Spin-3/2 Ising model on the square-octagon lattice, with J₁, J₂, h and D

The infinite square-octagon lattice consists of the integer points (x, y) with exactly one coordinate divisible by 3, with metric R² = x² + y². Each site has a doubled spin S = ±1 or ±3, and H = Σ J SᵢSⱼ + Σ D Sᵢ² − Σ h Sᵢ, counting each pair once, with couplings labelled by symmetry class.

class | R² | example | pairs per site
1 | 1 | (1,0) to (2,0) | 1/2
2 | 2 | (1,0) to (0,1) | 1

Bound the ground-state energy per site, E₀, for (J₁, J₂, h, D) = (4, 1, 18, 1), (20, −8, 60, 9), (−8, −2, 1, 3) and (4, −1, 2, 1).

With spatial averages M = ⟨S⟩, Q = ⟨S²⟩ and C = ⟨SᵢSⱼ⟩, the energy per site is E = (1/2)J₁C₁ + J₂C₂ − hM + DQ. An inequality that holds in every state of a small cluster can be averaged over all the cluster's symmetry images. That makes it a linear constraint on these moments in any configuration, periodic or not. Below, a, b, c, … are the values on a cluster's sites, in order, and brackets give the classes of their pairs. Each step adds a constraint that the last optimum violates, and minimizes E again. The steps were picked from a wider search, with the final certificate known.

For (4, 1, 18, 1), E = −18M + Q + 2C₁ + C₂. Term by term, E ≥ −80 at the moments (M, Q, C₁, C₂) = (3, 1, −9, −9).
On the site a (1,0), ⟨(a−2)²⟩ = 4 − 4M + Q ≥ 1, as the sum is odd, so L₁ = 3 − 4M + Q ≥ 0. It was −8 at the last optimum; now linear programming gives E ≥ −72 at (3, 9, −9, −9).
On (1,0), (2,0) [in class 1], (a+b−3)² ≥ 1 gives L₂ = 4 − 6M + Q + C₁ ≥ 0. It was −14; now E ≥ −44 at (3, 9, 5, −9).
On (1,0), (0,1) [in class 2], (a+b−3)² ≥ 1 gives L₃ = 4 − 6M + Q + C₂ ≥ 0. It was −14; now E ≥ −30 at (3, 9, 5, 5).
On the sites of L₂, −3a − 3b + ab ≥ −9 in all 4² states, so L₄ = 9 − 6M + C₁ ≥ 0. It was −4; now E ≥ −22 at (3, 9, 9, 5).
The certificate is E + 22 = L₃ + 2L₄, in which no term is negative. From above, a search of periodic cells suggests S = +3 where 3x + y ≡ 0, 1, 5 mod 6; otherwise S = −1 (8-site cell). Per cell SᵢSⱼ sums to −12 over 4 and −24 over 8 pairs, and the moments are (1, 5, −3, −3), so E₀ = −22.
Relative to the ordering energy (a uniformly random configuration’s energy minus this one’s), 5 + 22 = 27, the gap went 215%, 185%, 81%, 30%, 0, and dropping one constraint reopens it to 52% (L₃) or 30% (L₄). In this structure (0,4), (0,2), (1,0) and (2,3) and their periodic copies can each change at no cost, and no two share a term, so the residual entropy is at least (1/2) ln 2 per site.

For (20, −8, 60, 9), E = −60M + 9Q + 10C₁ − 8C₂. With L₁ to L₄, E ≥ −117 at (2, 5, 3, 9).
On the sites of L₃, (a−b+1)² ≥ 1 gives L₅ = Q − C₂ ≥ 0. It was −4; now E ≥ −85 at (2, 5, 3, 5).
The certificate is E + 85 = L₂ + 9L₄ + 8L₅. Take S = +3 where x + y ≡ 0 mod 2; otherwise S = +1 (8-site cell). Per cell SᵢSⱼ sums to 12 over 4 and 40 over 8 pairs, which matches the optimum, so E₀ = −85.
Relative to the ordering energy, 45 + 85 = 130, the gap went 25%, 0, and dropping one constraint reopens it to 3.1% (L₂), 28% (L₄) or 25% (L₅). For general couplings the multipliers are (h − 3J₁)/4 on L₁, (3J₁ + 4J₂ − h + 4D)/4 on L₂, (h − J₁ − 4J₂ − 4D)/4 on L₄ and −J₂ on L₅. Varying h alone, the proof holds for 60 ≤ h ≤ 64. Above 64 the structure is beaten by S = +3 everywhere, with moments (3, 9, 9, 9).

For (−8, −2, 1, 3), E = −M + 3Q − 4C₁ − 2C₂. With L₁ to L₅, E ≥ −36 at (1, 1, 9, 1).
On the sites of L₂, (a−b+1)² ≥ 1 gives L₆ = Q − C₁ ≥ 0. It was −8; now E ≥ −30 at (3, 9, 9, 9).
The certificate is E + 30 = 2L₅ + L₆ + (3 − M) + 3(9 − C₁). Take S = +3 everywhere. Per cell SᵢSⱼ sums to 18 over 2 and 36 over 4 pairs, which matches the optimum, so E₀ = −30.
Relative to the ordering energy, 15 + 30 = 45, the gap went 13%, 0, and dropping one constraint reopens it to 13% (L₆). Dropping just L₅ costs nothing. As C₂ = 9 − L₅ + L₆ − (9 − C₁), and C₂ ≤ 9 always, any configuration within ε of E₀ has 9 − (1/2)ε ≤ C₂ ≤ 9.

For (4, −1, 2, 1), E = −2M + Q + 2C₁ − C₂. With L₁ to L₆, E ≥ −18 at (0, 5, −9, 5).
The certificate is E + 18 = (1/3)L₄ + L₅ + (5/3)(9 + C₁). Take S = −3 where x + y ≡ 0 mod 2; otherwise S = +3 (8-site cell). Per cell SᵢSⱼ sums to −36 over 4 and 72 over 8 pairs, and the moments are (0, 9, −9, 9), so E₀ = −18.
Relative to the ordering energy, 5 + 18 = 23, dropping one constraint reopens the gap to 5.8% (L₄) or 29% (L₅). The simpler choice of S = +3 everywhere has moments (3, 9, 9, 9), so the certificate's nonzero term is 9 + C₁ = 18, and it lies (5/3)·18 = 30 above the lower bound.

The searches whose results were kept took 0.1 s.